Frustrating spins 1 on a strip of 5 edge-sharing triangles

All 7 sites have spin s = 1. H = Σ J Sᵢ·Sⱼ over 11 bonds:
J = 2 on 2–3, 5–6
J = 1 on 1–3, 2–4, 4–6, 5–7
J = x on 1–2, 3–4, 3–5, 4–5, 6–7
As x rises from 0, bound the first point x* at which the ground state's total spin changes.

Bounds are rounded outwards (lower ones down, upper ones up), and the intercepts and slopes of the states' lines are rounded up. Percentages come from the printed bounds.

Write H = A + xB. For x ≤ 0, Lieb–Mattis applies to the sublattices {1,2,6,7} and {3,4,5}, of spins 4×1 = 4 and 3×1 = 3, so S = 1. Let E be the lowest energy with S = 1, and F that of the other 7 sectors. Certified diagonalization (<0.1 s) gives, at x = 0:
S | multiplets | energy ≥ | slope ⟨B⟩ ≤
0 | 36 | −11.257 | 3.074
1 | 91 | −11.530 | 3.924
2 | 105 | −10.588 | 3.438
3 | 84 | −9.075 | 2.567
4 | 49 | −6.051 | 3.556
The 3 sectors left out have energy ≥ −2.532.

Split B into solvable pieces, with S(…) summing spins:
  0.5 S(3,4,5)² ≥ 0
  S₁·S₂ ≥ −1×(1 + 1) = −2; likewise S₆·S₇
Subtract the squares' s(s+1) terms, 1.5×2 = 3. So B ≥ −2×2 − 3 = −7. By Weyl, F ≥ −11.257 − 7x while E's state at x = 0 gives E ≤ −11.529 + 3.924x, so x* ≥ 0.272/10.924 ≥ 0.0248.

E and F are concave, so they lie above their chords and below their states' lines ⟨A⟩ + x⟨B⟩. The spin holds while one of E's lines is under F's chords, and has changed once one of F's lines is under E's chords. A coarse scan first finds the spin changed at x = 0.5, so start there.
x = 0.5: E ≥ −9.942 with line −10.837 + 1.793x, and F ≥ −10.041 (S = 0) with line −10.845 + 1.61x.
  −11.529 + 3.924x minus F's chord is −0.272 at 0 and 0.474 at 0.5, so x* ≥ 0.5×0.272/0.746 ≥ 0.18.
  −10.845 + 1.61x minus E's chord is 0.685 at 0 and −0.098 at 0.5, so x* ≤ 0.5×0.685/0.783 ≤ 0.44.
x = 0.3: E ≥ −10.452 with line −11.391 + 3.136x, and F ≥ −10.438 (S = 0) with line −11.136 + 2.328x.
  [0, 0.3] is safe: at worst, at 0.3, −10.450 < −10.438.
  −11.391 + 3.136x minus F's chord is −0.0122 at 0.3 and 0.218 at 0.5, so x* ≥ 0.3 + 0.2×0.0122/0.2302 ≥ 0.310.
  −11.136 + 2.328x minus E's chord is 0.0144 at 0.3 and −0.03 at 0.5, so x* ≤ 0.3 + 0.2×0.0144/0.0444 ≤ 0.365.
x = 0.4: E ≥ −10.163 with line −11.201 + 2.596x, and F ≥ −10.222 (S = 0) with line −11.018 + 1.994x.
  −11.391 + 3.136x minus F's chord is −0.0122 at 0.3 and 0.0854 at 0.4, so x* ≥ 0.3 + 0.1×0.0122/0.0976 ≥ 0.312.
  −11.136 + 2.328x minus E's chord is 0.0144 at 0.3 and −0.0418 at 0.4, so x* ≤ 0.3 + 0.1×0.0144/0.0562 ≤ 0.326.
x = 0.32: E ≥ −10.3896 with line −11.3639 + 3.0451x, and F ≥ −10.3919 (S = 0) with line −11.1166 + 2.265x.
  −11.3639 + 3.0451x minus F's chord is −0.01237 at 0.3 and 0.002432 at 0.32, so x* ≥ 0.3 + 0.02×0.01237/0.014802 ≥ 0.3167.
  −11.1166 + 2.265x minus E's chord is 0.0149 at 0.3 and −0.0022 at 0.32, so x* ≤ 0.3 + 0.02×0.0149/0.0171 ≤ 0.3175.

So 0.3167 ≤ x* ≤ 0.3175. The width is 0.25% of the lower end, and Weyl's bound reached 7.8% of that end. To first order in x, S = 0 would cross at (−11.257 + 11.53)/(3.924 − 3.074) ≈ 0.321. Classical spins start to cant near 0.211. Further diagonalization finds a ground state with S = 0 at x = 0.319 and 0.5; S = 1 at x = 1 and 1.5; S = 0 at x = 2, 3, 5 and 10.